A wire network of four cells at flux 1/3 per square

· 1 1 · ·
2 1 1 1 ·
3 1 · 1 1
3 · · 4 4

Equal digits mark the unit squares of one cell, and thin wires follow the cells' outlines. With f = 1/3 flux quanta per square, bound the lowest eigenvalue λ of (−i d/ds − a)², where a is the vector potential along a wire and junctions are Kirchhoff. In a superconductor, λ sets the Little–Parks shift of Tc.

Bounds are rounded outwards (lower ones down, upper ones up). Percentages come from the printed bounds.

From the picture's lower left corner, the junctions are at A(1, 3), B(0, 2), C(1, 2), D(1, 1), E(3, 1), F(5, 1). A ring of length P whose flux is δ from an integer costs at least (2πδ/P)². Share out each wire's kinetic energy among rings:

cells enclosed | wires | P | flux | level | share | share×level ≥
1 | AC AF CD DE EF | 16 | 8/3 | π²/576 | 3/4 | 0.0128
2 | AB AC BC | 4 | 1/3 | π²/36 | 1/4 | 0.0685
3 | BC BD CD | 6 | 2/3 | π²/81 | 1/4 | 0.0304
4 | EF EF′ | 6 | 2/3 | π²/81 | 1/4 | 0.0304
1, 2, 3, 4 | AB AF BD DE EF′ | 22 | 13/3 | π²/1089 | 1/4 | 0.0022

No wire's shares may exceed 1 in all, and each wire collects share×level from every ring through it. The phase θ is for later.

wire | cells beside it | ℓ | θ = 2πf∫x dy | share used | cost per probability
AB | 2 | 2 | 0 | 1/2 | 0.0685 + 0.0022 = 0.0707
AC | 1, 2 | 1 | −2π/3 | 1 | 0.0128 + 0.0685 = 0.0813
AF | 1 | 8 | −22π/3 | 1 | 0.0128 + 0.0022 = 0.0150
BC | 2, 3 | 1 | 0 | 1/2 | 0.0685 + 0.0304 = 0.0989
BD | 3 | 4 | 2π/3 | 1/2 | 0.0304 + 0.0022 = 0.0326
CD | 1, 3 | 1 | −2π/3 | 1 | 0.0128 + 0.0304 = 0.0432
DE | 1 | 4 | −2π/3 | 1 | 0.0128 + 0.0022 = 0.0150
EF | 1, 4 | 2 | 0 | 1 | 0.0128 + 0.0304 = 0.0432
EF′ | 4 | 4 | 4π/3 | 1/2 | 0.0304 + 0.0022 = 0.0326

The cheapest wire bounds the whole, so λ ≥ 0.0150, set by AF and DE. From above, London's trial state has constant modulus. If its phase winds (3, 0, 1, 1) times around the cells, its loop currents 2πj obey Kirchhoff's equations, with lengths as resistances and winding − flux as the source:

16j₁ − j₂ − j₃ − 2j₄ = 3 − 8/3
−j₁ + 4j₂ − j₃ = −1/3
−j₁ − j₂ + 6j₃ = 1 − 2/3
−2j₁ + 6j₄ = 1 − 2/3

Thus j ≈ (0.02805, −0.06393, 0.04958, 0.06491), and Σj×(right side) ≈ 0.06882. Times 4π², over the total length 27, this gives λ ≤ 0.1007. The windings (2, 0, 1, 1) give the next-lowest value, 0.1174.

Solving on each wire gives an exact count. The levels below k² number Σ⌊kℓ/π⌋ plus the negative pivots of the Hermitian matrix with diagonal Σ cot kℓ and off-diagonals −Σexp(iθ)/sin kℓ.

Here every kℓ is below π, so only the pivots count.

k | pivots, A to F | count
0.2656 | 4.76, 5.12, 5.83, 2.05, 2.18, 0.0014 | 0
0.2657 | 4.76, 5.11, 5.83, 2.04, 2.17, −0.0022 | 1

The count gives 0.070543 ≤ λ ≤ 0.070597. The rings reach 21% of that upper bound, and London's exceeds it by 43%.

The three methods at this and other fields:

flux f | rings' bound, best shares | λ | London's bound | windings
1/20 | 0.0169 | 0.0271 to 0.0272 | 0.0285 | (0, 0, 0, 0)
1/10 | 0.00714 | 0.0245 to 0.0246 | 0.0267 | (1, 0, 0, 0)
1/5 | 0.0223 | 0.0697 to 0.0698 | 0.107 | (2, 0, 0, 0)
3/10 | 0.0223 | 0.0734 to 0.0735 | 0.106 | (2, 0, 1, 1)
1/3 | 0.0161 | 0.070543 to 0.070597 | 0.101 | (3, 0, 1, 1)
2/5 | 0.0168 | 0.0410 to 0.0411 | 0.0752 | (3, 0, 1, 1)
1/2 | 0.0125 | 0.0221 to 0.0222 | 0.0977 | (4, 0, 1, 1)